The transverse-field Ising model on a 13-site fragment of the kagome lattice, at Γ = 3

With Pauli matrices on 13 sites, H = C − Γ Σ Xᵢ and C = Σ J ZᵢZⱼ over 17 bonds:
J = −1 on the path 5–6–…–10, 1–3, 2–4, 3–6, 3–7, 4–8, 4–9, 5–11, 6–11, 7–12, 8–12, 9–13, 10–13
Bound the lowest energy E₀.

Bounds are rounded outwards (lower ones down, upper ones up), and the values g(b) are rounded down before they are summed. Errors come from the printed bounds.

C is least, −17, in 2 configurations, such as all up. So −17 − 13×3 = −56 ≤ E₀ ≤ −39, the energy with every X = 1. Give each site half of its bonds' energy, of size at most ½Σ|J|. Xᵢ anticommutes with that, so E₀ ≥ −2×√(3² + 0.5²) − 5×√(3² + 1²) − 2×√(3² + 1.5²) − 4×√(3² + 2²) ≥ −43.025.

No off-diagonal element is positive, so E₀ ≥ min Hψ/ψ over configurations, for any ψ > 0 (Barta). Take ψ = r^(C/2) with r = 0.836. If flipping site i raises C by 2bᵢ, then Hψ/ψ = Σ g(bᵢ) with g(b) = −b/2 − 3×0.836ᵇ, which is at least −3.466 at b = 4, −3.253 at 3, −3.097 at 2, −3.008 at 1, −3 at 0, −3.089 at −1, −3.293 at −2, −3.635 at −3, −4.142 at −4. The worst configuration at each value of C:
C | configurations | down spins of the worst | Hψ/ψ
−17 | 2 | {} | 4g(4) + 2g(3) + 5g(2) + 2g(1) ≥ −41.871
−15 | 4 | {1} | 4g(4) + g(3) + 5g(2) + 2g(1) + g(−1) ≥ −41.707
−13 | 32 | {5} | 3g(4) + 2g(3) + 4g(2) + 2g(1) + g(0) + g(−2) ≥ −41.601
−11 | 60 | {3} | 2g(4) + g(3) + 7g(2) + g(1) + g(−1) + g(−3) ≥ −41.596
−9 | 210 | {6} | 2g(4) + g(3) + 4g(2) + 3g(1) + 2g(0) + g(−4) ≥ −41.739
−7 | 360 | {1,6} | 2g(4) + g(3) + 4g(2) + g(1) + 2g(0) + 2g(−1) + g(−4) ≥ −41.901
−5 | 720 | {1,2,6} | 2g(4) + 4g(2) + g(1) + 2g(0) + 3g(−1) + g(−4) ≥ −41.737
−3 | 1080 | {1,5,7} | g(4) + g(3) + 3g(2) + g(1) + 3g(0) + 2g(−1) + g(−2) + g(−4) ≥ −41.631
−1 | 1350 | {1,4,6} | 6g(2) + 2g(0) + 3g(−1) + g(−3) + g(−4) ≥ −41.626
1 | 1620 | {1,6,8} | 3g(2) + 2g(1) + 4g(0) + 2g(−1) + 2g(−4) ≥ −41.769
3 | 1296 | {1,2,6,8} | 3g(2) + 4g(0) + 4g(−1) + 2g(−4) ≥ −41.931
5 | 972 | {1,5,7,9} | 2g(1) + 6g(0) + 2g(−1) + g(−2) + 2g(−4) ≥ −41.771
7 | 486 | {1,2,5,7,9} | 6g(0) + 4g(−1) + g(−2) + 2g(−4) ≥ −41.933
So Barta's bound is E₀ ≥ −41.933.

The eigenvector certifies −40.66843 ≤ E₀ ≤ −40.66842. It has mean X ≈ 0.95, and weight ≈ 0.0055 on the 2 minima of C. Optimized Barta and Rayleigh bounds, with sizes counted after symmetry, and errors from that upper end relative to the 1.66842 that it gains below −39:
  log ψ ∝ C (1 parameter): −41.900 (74%) and −40.642 (1.6%)
  a weight per bond (8 parameters, 0.1 s): −41.712 (63%) and −40.643 (1.5%)
  + ZᵢZⱼ at distance 2 (16 parameters, 0.4 s): −41.096 (26%) and −40.6669 (0.091%)
  + all ZᵢZⱼ (31 parameters, 0.5 s): −40.848 (11%) and −40.66795 (0.028%)
  + any function of each bᵢ (36 parameters, 0.5 s): −40.717 (2.9%) and −40.66836 (<0.01%)
Minimizing ⟨H⟩ subject only to ⟨O†O⟩ ≥ 0 needs no enumeration. It gives −40.744 (4.5%; 99 moments) with O spanned by 1 and single Paulis, −40.744 (4.5%; 211 moments) with bond ZZ too and −40.66938 (0.058%; 1251 moments, 2 s) with all bond strings.

The two simple lower bounds at other fields, each retuned:
Γ | anticommutation ≥ | r | Barta ≥ | E₀ ≤
0.25 | −17.38 | 0.43 | −17.53 | −17.19
1 | −21.86 | 0.631 | −21.39 | −19.99
10 | −131.30 | 0.9498 | −130.80 | −130.44